Anticommuting sets for a multi-spin Ising model in a transverse field on an infinite two-leg ladder

Each site has a spin ½ with Pauli matrices X, Y, Z, and a string is a product of these. H is the sum of h over all shifts of the site numbers by multiples of 2. Enclose the ground-state energy per cell, e₀, for
  (a) h = −Z₁Z₂Z₃Z₄ − 2X₁ − 2X₂
  (b) h = Z₁Z₂Z₃Z₄ − 5X₁ − 5X₂
  (c) h = 4Z₁Z₂Z₃Z₄ − 5X₁ − 5X₂
  (d) h = Z₁Z₂Z₃Z₄ − 4X₁ − 4X₂

Bounds are rounded outwards (lower ones down, upper ones up). Percentages come from the rounded numbers as printed.

(a) Giving each term its own lowest eigenvalue, e₀ ≥ −5. After averaging the state over shifts, a string and its shifts have the same mean. These terms anticommute:
  Z₁Z₂Z₃Z₄ with X₁, X₂, X₃, X₄
A sum Σ aP of mutually anticommuting strings squares to Σ a², so it is at least −√(Σ a²). Splitting the terms into such groups,
  −2X₂ − Z₁Z₂Z₃Z₄ ≥ −√(4 + 1) = −√5
  −2X₁ ≥ −2
and e₀ ≥ −2 − √5 ≥ −4.2361.

Putting a = ⟨P⟩ gives Σ⟨P⟩² ≤ 1 on any such set. These inequalities can be added with weights, even where the sets overlap. The weighted sets
  1 × {Z₁Z₂Z₃Z₄, X₁}
  1 × {Z₁Z₂Z₃Z₄, X₂}
add up to 2⟨Z₁Z₂Z₃Z₄⟩² + ⟨X₁⟩² + ⟨X₂⟩² ≤ 2. By Cauchy–Schwarz, with each squared coupling divided by its coefficient in that sum,
  ⟨h⟩² ≤ 2·(1/2 + 4 + 4) = 17,
so e₀ ≥ −√17 ≥ −4.1232.

For an upper bound, take the state with X₁ = X₂ = 1, repeated every two sites. Only products of the fixed strings have nonzero means, so ⟨Z₁Z₂Z₃Z₄⟩ = 0. This gives ⟨h⟩ = −2 − 2 = −4.

Hence −4.1232 ≤ e₀ ≤ −4, a gap of 3.1% of the trial energy's depth below the spectrum's mean (at 0). A ring of 12 sites gives −4.063 (uncertified).

(b) Term by term, e₀ ≥ −11. Grouping the terms,
  −5X₂ + Z₁Z₂Z₃Z₄ ≥ −√(25 + 1) = −√26
  −5X₁ ≥ −5
and e₀ ≥ −5 − √26 ≥ −10.0991.

The weighted sets
  1 × {Z₁Z₂Z₃Z₄, X₁}
  1 × {Z₁Z₂Z₃Z₄, X₂}
add up to 2⟨Z₁Z₂Z₃Z₄⟩² + ⟨X₁⟩² + ⟨X₂⟩² ≤ 2. By Cauchy–Schwarz,
  ⟨h⟩² ≤ 2·(1/2 + 25 + 25) = 101,
so e₀ ≥ −√101 ≥ −10.0499.

For an upper bound, take the state with X₁ = X₂ = 1, repeated every two sites. Then ⟨Z₁Z₂Z₃Z₄⟩ = 0. This gives ⟨h⟩ = −5 − 5 = −10.

Hence −10.0499 ≤ e₀ ≤ −10, a gap of 0.50% of the trial energy's depth below the spectrum's mean (at 0). A ring of 12 sites gives −10.025.

(c) Term by term, e₀ ≥ −14. Grouping the terms,
  −5X₂ + 4Z₁Z₂Z₃Z₄ ≥ −√(25 + 16) = −√41
  −5X₁ ≥ −5
and e₀ ≥ −5 − √41 ≥ −11.4032.

The weighted sets
  1 × {Z₁Z₂Z₃Z₄, X₁}
  1 × {Z₁Z₂Z₃Z₄, X₂}
add up to 2⟨Z₁Z₂Z₃Z₄⟩² + ⟨X₁⟩² + ⟨X₂⟩² ≤ 2. By Cauchy–Schwarz,
  ⟨h⟩² ≤ 2·(16/2 + 25 + 25) = 116,
so e₀ ≥ −2√29 ≥ −10.7704.

For an upper bound, start from the state with X₁ = X₂ = X₃ = X₄ = 1, repeated every four sites. With c = cos θ and s = sin θ, U = exp(iθG/2) has U†PU = cP + i·sPG if P anticommutes with G. Apply U, with all its repeats, in turn for
  G = Y₁Z₂Z₃Z₄, c₁ = 40/41, s₁ = −9/41
  G = Z₃Z₄Z₅Y₆, c₂ = 40/41, s₂ = −9/41
Only products of the fixed strings have nonzero means in the starting state, so ⟨Z₁Z₂Z₃Z₄⟩ = s₁c₂ = −360/1681, ⟨X₁⟩ = ⟨X₂⟩ = ⟨X₃⟩ = ⟨X₄⟩ = c₁c₂ = 1600/1681, ⟨Z₃Z₄Z₅Z₆⟩ = c₁s₂ = −360/1681. The terms of h and of its shift by 2 give e₀ ≤ [4·(−360/1681) − 5·(1600/1681) − 5·(1600/1681) + 4·(−360/1681) − 5·(1600/1681) − 5·(1600/1681)]/2 ≤ −10.3747.

Hence −10.7704 ≤ e₀ ≤ −10.3747, a gap of 3.8% of the trial energy's depth below the spectrum's mean (at 0). A ring of 12 sites gives −10.406.

(d) Term by term, e₀ ≥ −9. Grouping the terms,
  −4X₂ + Z₁Z₂Z₃Z₄ ≥ −√(16 + 1) = −√17
  −4X₁ ≥ −4
and e₀ ≥ −4 − √17 ≥ −8.1232.

The weighted sets
  1 × {Z₁Z₂Z₃Z₄, X₁}
  1 × {Z₁Z₂Z₃Z₄, X₂}
add up to 2⟨Z₁Z₂Z₃Z₄⟩² + ⟨X₁⟩² + ⟨X₂⟩² ≤ 2. By Cauchy–Schwarz,
  ⟨h⟩² ≤ 2·(1/2 + 16 + 16) = 65,
so e₀ ≥ −√65 ≥ −8.0623.

For an upper bound, take the state with X₁ = X₂ = 1, repeated every two sites. Then ⟨Z₁Z₂Z₃Z₄⟩ = 0. This gives ⟨h⟩ = −4 − 4 = −8.

Hence −8.0623 ≤ e₀ ≤ −8, a gap of 0.78% of the trial energy's depth below the spectrum's mean (at 0). A ring of 12 sites gives −8.031.